Three bosons in a tilted box with two barriers, in one dimension

Three bosons (ħ = m = 1) move in the continuum between hard walls at x = ±3, in the potential v(x) = 2χ[−1.25, −0.75] + 0.05x + 0.5χ[0.75, 1.25], where χ is 1 on its interval and 0 elsewhere. They have the Gaussian repulsion w(r) = 0.5 exp(−4r²). E is the lowest level, and E′ the second level.

Bounds, including those on one-particle levels and Onsager's cost, are rounded outwards (lower ones down, upper ones up). Tabulated gaps come from the printed numbers.

The lowest one-particle levels are:
orbital | free wavenumber | energy to first order in v | certified at least
1 | (1/6)π | 0.137 + 0.311 | 0.378
2 | (1/3)π | 0.548 + 0.308 | 0.789
3 | (1/2)π | 1.234 + 0.021 | 1.260
4 | (2/3)π | 2.193 + 0.294 | 2.511
Dropping w gives E ≥ 3 × 0.378 = 1.134.

Onsager: w is positive definite, so the three particles with countercharges 0.4, 0.8 and 0.6 at −1, 0.25 and 1.5 have energy ≥ 0, self-terms included. In place of their repulsion, v gains 0.4w(|x + 1|) + 0.8w(|x − 0.25|) + 0.6w(|x − 1.5|), at a cost of ½(3 + 0.4² + 0.8² + 0.6²)w(0) + 0.8w(1.25) + 0.24w(2.5) ≤ 1.041. The new levels give E ≥ 3 × 0.586 − 1.041 = 0.717, worse than dropping w.

A preliminary trial state gives E ≤ 1.45. Bazley's inequality w ≥ P[P(w + c)⁻¹P]⁻¹P − c holds for any projection P and shift c > 0. If P keeps the orbital products with energy under the cutoff 1.45 + 3c, all others stay at or above 1.45, and a finite matrix gives the bound. Projected singly, the pairs in the orbitals (1,1,1), even or odd under exchange, would trade means for harmonic means:
pair | number | ⟨w⟩ | 1/⟨1/(w + 0.15)⟩ − 0.15
(1,1) even | 3 | 0.119 | 0.053
First order is about 1.134 + 3 × 0.119 ≈ 1.491. The cutoff 1.9 keeps two states and gives 1.296. The best trial state's main configurations in the first eight orbitals have these uncertified weights.
orbitals | energy | in that matrix's lowest state | in the best trial state
(1,1,1) | 3 × 0.378 = 1.134 | 0.9905 | 0.9374
(1,1,2) | 2 × 0.378 + 0.789 = 1.545 | 0.0095 | 0.0302
(1,1,3) | 2 × 0.378 + 1.260 = 2.016 | left out | 0.0167
(1,2,2) | 0.378 + 2 × 0.789 = 1.956 | left out | 0.0101
(1,3,3) | 0.378 + 2 × 1.260 = 2.898 | left out | 0.0030
(1,1,4) | 2 × 0.378 + 2.511 = 3.267 | left out | 0.0006
(1,2,3) | 0.378 + 0.789 + 1.260 = 2.427 | left out | 0.0006
all others | – | under 0.0005 | 0.0014

Rayleigh–Ritz gives upper bounds, and gaps are relative to w's effect, 0.308.
c | cutoff | states | lower | upper | gap | time
0.15 | 1.9 | 2 | 1.29 | 1.49 | 65% | 80 ms
0.5 | 2.95 | 8 | 1.394 | 1.450 | 18% | 80 ms
1.5 | 5.95 | 24 | 1.431 | 1.445 | 4.5% | 0.096 s
3 | 10.45 | 58 | 1.4399 | 1.4432 | 1.1% | 90 ms
7 | 22.45 | 186 | 1.44216 | 1.44257 | 0.13% | 0.12 s
15 | 46.45 | 560 | 1.442384 | 1.442483 | 0.032% | 0.36 s
30 | 91.45 | 1540 | 1.442388 | 1.442481 | 0.030% | 2.7 s
So 1.442388 ≤ E ≤ 1.442481. Even without w, the enclosures of the orbital energies would leave a gap of 7.8×10⁻⁵. The trial state has ⟨Σw⟩ ≈ 0.257 and largest natural occupations 2.961, 0.028, 0.009, 0.001.

The same method encloses the other states.
state | bound without w | main orbitals and weight | lower | upper | minus E
second level | 1.545 | (1,1,2), 95% | 1.838643 | 1.838720 | [0.396162, 0.396332]
third level | 1.956 | (1,2,2), 87% | 2.222363 | 2.222458 | [0.779882, 0.780070]

Other repulsions give:
w | E | E′ − E
0.05 exp(−4r²) | [1.17224, 1.17233] | [0.40549, 0.40568]
0.125 exp(−4r²) | [1.22306, 1.22316] | [0.39998, 0.40018]
0.25 exp(−4r²) | [1.30241, 1.30251] | [0.39422, 0.39442]
0.75 exp(−4r²) | [1.56062, 1.56074] | [0.41438, 0.41459]